Second-order bounds on the dipole moment μ_z of BS⁻

BS⁻ has a bond of 1.69 Å, with z pointing from B to S. Ĥ is the Coulomb Hamiltonian of 10 electrons (12 more are frozen) in 8 orbitals: 5σ² 6σ² 2π⁴ 7σ² of Hartree–Fock (RHF) in aug-cc-pVDZ, and the 3 virtual combinations closest to the STO-3G space. Its rounded integrals define a finite-basis problem, not the continuum one. Energies are in Eh, with totals counted from E(RHF) = −422.223 Eh. The Fock levels are 5σ −0.727 (76% on S), 6σ −0.326 (67% on S), 2π −0.171 (83% on S), 7σ −0.114 (85% on B), 3π 0.447 (83% on B) and 8σ 0.821 (58% on B). Percentages are uncertified weights of orbitals on atoms and, below, of vectors in excitations i → a of the RHF determinant (only the largest are listed).

ψ is the lowest of 328 ¹A₁ states (in C₂v), and A is the dipole moment μ_z, Σqz over all charges q, about the centre of nuclear charge (in D). Operators are projected on these states. Enclose ⟨A⟩ in ψ with a width quadratic in the error of the trial states φ: configuration interaction truncated by excitation rank. A sharp floor under the second level may be used. Bounds are rounded outwards. Widths are taken from the printed bounds; other table entries, intermediate steps and diagnostics use unrounded values.

As exceptions, shares of the width and ratios quoted in the text come from the printed numbers. The bound s on the sine of φ's angle to ψ is rounded up.

The one-electron matrix of A has the rounded eigenvalues −4.74, −1.78 (×2), 0.16, 4.31, 6.03 (×2), 9.41, and the frozen electrons add −6.96. Filling the unrounded ones from either end with 5 pairs gives A₋ = −14.6 ≤ A ≤ A₊ = 45. The second ¹A₁ level (91% 2π → 3π), rounded down, is β = 0.241. A verified Cholesky factorization of Ĥ − β plus a rank-one term proves that only ψ lies below it (this step needs the whole matrix, and is not timed below). Let E and a be the means in φ, r = (Ĥ − E)φ, σ = ‖r‖ and f = (A − a)φ. By Temple and Eckart, the sine of φ's angle to ψ is at most s = σ/√(σ² + (β − E)²).

For x ⊥ φ, subtracting [Ĥ, |x⟩⟨φ| − |φ⟩⟨x|] from A leaves ⟨A⟩ unchanged since ψ is an eigenstate (the hypervirial theorem). In φ, the mean becomes a′ = a − 2⟨r, x⟩ and the spread ρ = ‖f − Kx‖, where K is Ĥ − E projected off φ. Splitting ψ along and across φ then puts ⟨A⟩ between a′ ∓ 2sρ + s²(A∓ − a′ ∓ 2σ‖x‖), and solving Kx ≈ f removes the term linear in s.

CISDTQ has E = −0.0548 and σ = 0.02014, so s = 0.02014/√(0.02014² + 0.2958²) ≈ 0.0680. It has a = 4.012, ‖f‖ = 6.064 and ⟨r, f⟩ = 0.00228. On f, K has mean 0.66425 and root mean square 0.69804, so the best multiple is x = (0.66425/0.69804²) f = 1.36 f, with ρ = 6.064×√(1 − (0.66425/0.69804)²) ≈ 1.86. With x minimizing ρ among m vectors f, Kf, …:
m | ms | ρ | ‖x‖ | a′ | 2sρ | lower | upper
0 | – | 6.06 | 0 | 4.012 | 0.824 | 3.1 | 5.1
1 | 2 | 1.86 | 8.27 | 4.006 | 0.253 | 3.66 | 4.45
2 | 6 | 1.51 | 8.77 | 4.013 | 0.206 | 3.71 | 4.41
4 | 9 | 0.556 | 10.3 | 4.013 | 0.0755 | 3.85 | 4.28
8 | 14 | 0.0742 | 10.7 | 4.012 | 0.0101 | 3.91 | 4.22
16 | 19 | 0.000500 | 10.7 | 4.012 | 6.80×10⁻⁵ | 3.92 | 4.21

At m = 8 the bounds are 4.012 − 0.0101 − 0.00461×(18.61 + 0.43) and 4.012 + 0.0101 + 0.00461×(40.99 + 0.43). The two terms in ρ are then 6.5% of the width, against 82% at m = 0. The last x is 75% 2π → 3π and 12% 7σ → 8σ, and its largest contributions to a′ − a are 0.00049 (6σ 2π⁴ → 3π⁴ 8σ), 0.00048 (6σ 2π³ 7σ → 3π³ 8σ²) and −0.00046 (6σ 2π² 7σ² → 3π⁴ 8σ).

Diagonalization gives 4.013, from which these errors are counted. Each row uses the first m within 15% of its best width, and the last column divides its width by 0.558, the distance from RHF's 3.455 to the uncertified true 4.013 (A₋ or A₊ marks a bound no better than that):
φ | dimension | σ | s | error of a | of the last a′ | width at m = 0 | m used | lower | upper | relative width
RHF | 1 | 0.263 | 0.738 | −0.56 | 0.20 | 52 | 2 | −13 | 33 | 82
CISD | 44 | 0.0929 | 0.303 | 0.11 | −0.013 | 14 | 8 | 2.0 | 8.1 | 11
CISDT | 127 | 0.0523 | 0.175 | −0.036 | −0.00032 | 6.2 | 8 | 3.3 | 5.4 | 3.8
CISDTQ | 251 | 0.0201 | 0.0680 | −0.00075 | −0.00049 | 2.0 | 8 | 3.91 | 4.22 | 0.56
CISDTQ5 | 309 | 0.00405 | 0.0137 | 6.1×10⁻⁶ | −1.0×10⁻⁵ | 0.35 | 16 | 4.009 | 4.021 | 0.022

From CISD to CISDTQ5, s falls 22-fold, the plain width 40-fold and the corrected one 510-fold. The RHF value, 3.4554, is first excluded by CISDTQ, and CISDTQ5 proves that correlation in this space raises ⟨A⟩ by 0.553 to 0.566 D. ⟨A⟩ is positive, as CISD is the first to prove. Of the uncertified shift, 0.558, changes of occupation (chiefly 6σ −0.020, 2π −0.049, 7σ −0.030, 3π +0.083 and 8σ +0.021) supply 0.288. The other 0.270 is off-diagonal, A_pq times the density matrix, with its largest terms from 2π–3π (4×2.73×0.0512 ≈ 0.56) and 7σ–8σ (2×2.53×(−0.0318) ≈ −0.16).

Changing B–S from 1.69 Å, with new orbitals, CISDTQ5 gives:
B–S | RHF | range | s | m | ρ | a′ | lower | upper
1.50 Å | 4.6 | [−13.9, 41.1] | 0.0089 | 16 | 0.00015 | 5.0421 | 5.0406 | 5.0450
2.00 Å | 1.52 | [−16.1, 51.5] | 0.022 | 16 | 0.00075 | 2.264 | 2.255 | 2.287
2.30 Å | −0.21 | [−17.8, 58.1] | 0.023 | 16 | 0.0032 | 0.740 | 0.730 | 0.769
2.70 Å | −1.75 | [−20.2, 67.2] | 0.015 | 16 | 0.0098 | −0.676 | −0.681 | −0.661

So ⟨A⟩ falls at each step from 1.50 Å to 2.70 Å, and it has opposite signs at 2.30 Å and 2.70 Å.